Four electrons on a ring with a barrier

Four electrons (ħ = m = 1) move in the continuum on a ring of circumference 12, with −6 ≤ x ≤ 6, in the potential v(x) = χ[−0.25, 0.25], where χ is 1 on its interval and 0 elsewhere. They have the softened Coulomb repulsion w(r) = 1/√(r² + 1) along the chord r = (12/π)|sin(πΔx/12)|. E is the lowest singlet without flux. What does a flux Φ of half a quantum do?

Bounds, including those on w and one-electron levels, are rounded outwards (lower ones down, upper ones up). Gaps come from the printed numbers.

The lowest one-electron levels are:
Φ | orbital | free wavenumber | energy to first order in v | certified at least
0 | 1 | 0 | 0 + 0.042 | 0.020
0 | 2, 3 | ±(1/6)π | 0.137 + 0.042 ± 0.041 | 0.137, 0.205
0 | 4, 5 | ±(1/3)π | 0.548 + 0.042 ± 0.040 | 0.550, 0.628
0 | 6, 7 | ±(1/2)π | 1.234 + 0.042 ± 0.038 | 1.237, 1.315
½ | 1, 2 | ±(1/12)π | 0.034 + 0.042 ± 0.042 | 0.034, 0.086
½ | 3, 4 | ±(1/4)π | 0.308 + 0.042 ± 0.041 | 0.309, 0.384
Dropping w gives E ≥ 2 × 0.020 + 2 × 0.137 = 0.314, and w ≥ w(12/π) ≥ 0.253 for each of six pairs raises that to 1.832.

A preliminary trial state gives E ≤ 2.67. Bazley's inequality w ≥ P[P(w + c)⁻¹P]⁻¹P − c holds for any projection P and shift c > 0. If P keeps the orbital products with energy under the cutoff 2.67 + 6c, all others stay at or above 2.67, and a finite matrix gives the bound. Projected singly, the pairs in the orbitals (1,1,2,2), even or odd under exchange, would trade means for harmonic means:
pair | number | ⟨w⟩ | 1/⟨1/(w + 0.15)⟩ − 0.15
(1,1) even | 1 | 0.478 | 0.409
(1,2) odd | 3 | 0.452 − 0.145 ≈ 0.307 | 0.297
(1,2) even | 1 | 0.452 + 0.145 ≈ 0.597 | 0.525
(2,2) even | 1 | 0.482 | 0.399
First order is about 0.314 + 0.478 + 3 × 0.307 + 0.597 + 0.482 ≈ 2.792. The cutoff 3.57 keeps 243 singlets and gives 2.662. The best trial state's main configurations in the first eight orbitals have these uncertified weights.
orbitals | energy | in that matrix's lowest state | in the best trial state
(1,1,2,2) | 2 × 0.020 + 2 × 0.137 = 0.314 | 0.8014 | 0.7972
(1,2,3,4) | 0.020 + 0.137 + 0.205 + 0.550 = 0.912 | 0.0433 | 0.0444
(1,1,3,3) | 2 × 0.020 + 2 × 0.205 = 0.450 | 0.0416 | 0.0439
(1,2,2,3) | 0.020 + 2 × 0.137 + 0.205 = 0.499 | 0.0411 | 0.0406
(2,2,3,3) | 2 × 0.137 + 2 × 0.205 = 0.684 | 0.0300 | 0.0294
(1,1,2,4) | 2 × 0.020 + 0.137 + 0.550 = 0.727 | 0.0093 | 0.0094
(1,1,2,6) | 2 × 0.020 + 0.137 + 1.237 = 1.414 | 0.0043 | 0.0045
all others | – | 0.0290 | 0.0306

Rayleigh–Ritz gives upper bounds, and gaps are relative to w's effect, 2.35.
c | cutoff | states | lower | upper | gap | time
0.15 | 3.57 | 243 | 2.6621 | 2.6652 | 0.13% | 80 ms
0.5 | 5.67 | 654 | 2.66406 | 2.66460 | 0.023% | 0.25 s
1 | 8.67 | 1573 | 2.664443 | 2.664516 | 0.0031% | 1.5 s
At the fixed cutoff 5.67, c = 0.025 gives 2.66364, c = 0.25 gives 2.66390, c = 0.5 gives 2.66406 and c = 0.55 gives only the omitted states' 5.67 − 6 × 0.55 = 2.37. Altogether 2.664443 ≤ E ≤ 2.664516.

The same method encloses the other states.
state | bound without w | main orbitals and weight | lower | upper | minus E
lowest triplet at Φ = 0 | 0.382 | (1,1,2,3), 89% | 2.66499 | 2.66525 | [0.000474, 0.000807]
lowest quintet at Φ = 0 | 0.912 | (1,2,3,4), 99% | 3.005993 | 3.006032 | [0.341477, 0.341589]
lowest singlet at Φ = ½ | 0.240 | (1,1,2,2), 87% | 2.574195 | 2.574279 | [−0.090321, −0.090164]
lowest triplet at Φ = ½ | 0.463 | (1,1,2,3), 86% | 2.74847 | 2.74874 | [0.083954, 0.084297]
lowest quintet at Φ = ½ | 0.813 | (1,2,3,4), 99% | 2.912043 | 2.912087 | [0.247527, 0.247644]
The flux lowers the ground state by between 0.090164 and 0.090321. The ground state is a singlet at both fluxes.

Other repulsions give:
w | ground state at Φ = 0 | at Φ = ½ | shift
0.1/√(r² + 1) | singlet [0.56210, 0.56214] | singlet [0.48363, 0.48368] | [−0.07851, −0.07842]
0.25/√(r² + 1) | singlet [0.92500, 0.92512] | singlet [0.84267, 0.84279] | [−0.08245, −0.08221]
0.5/√(r² + 1) | singlet [1.51683, 1.51711] | singlet [1.43019, 1.43043] | [−0.08692, −0.08640]
1.5/√(r² + 1) | triplet [3.75971, 3.76064] | singlet [3.68632, 3.68687] | [−0.07432, −0.07284]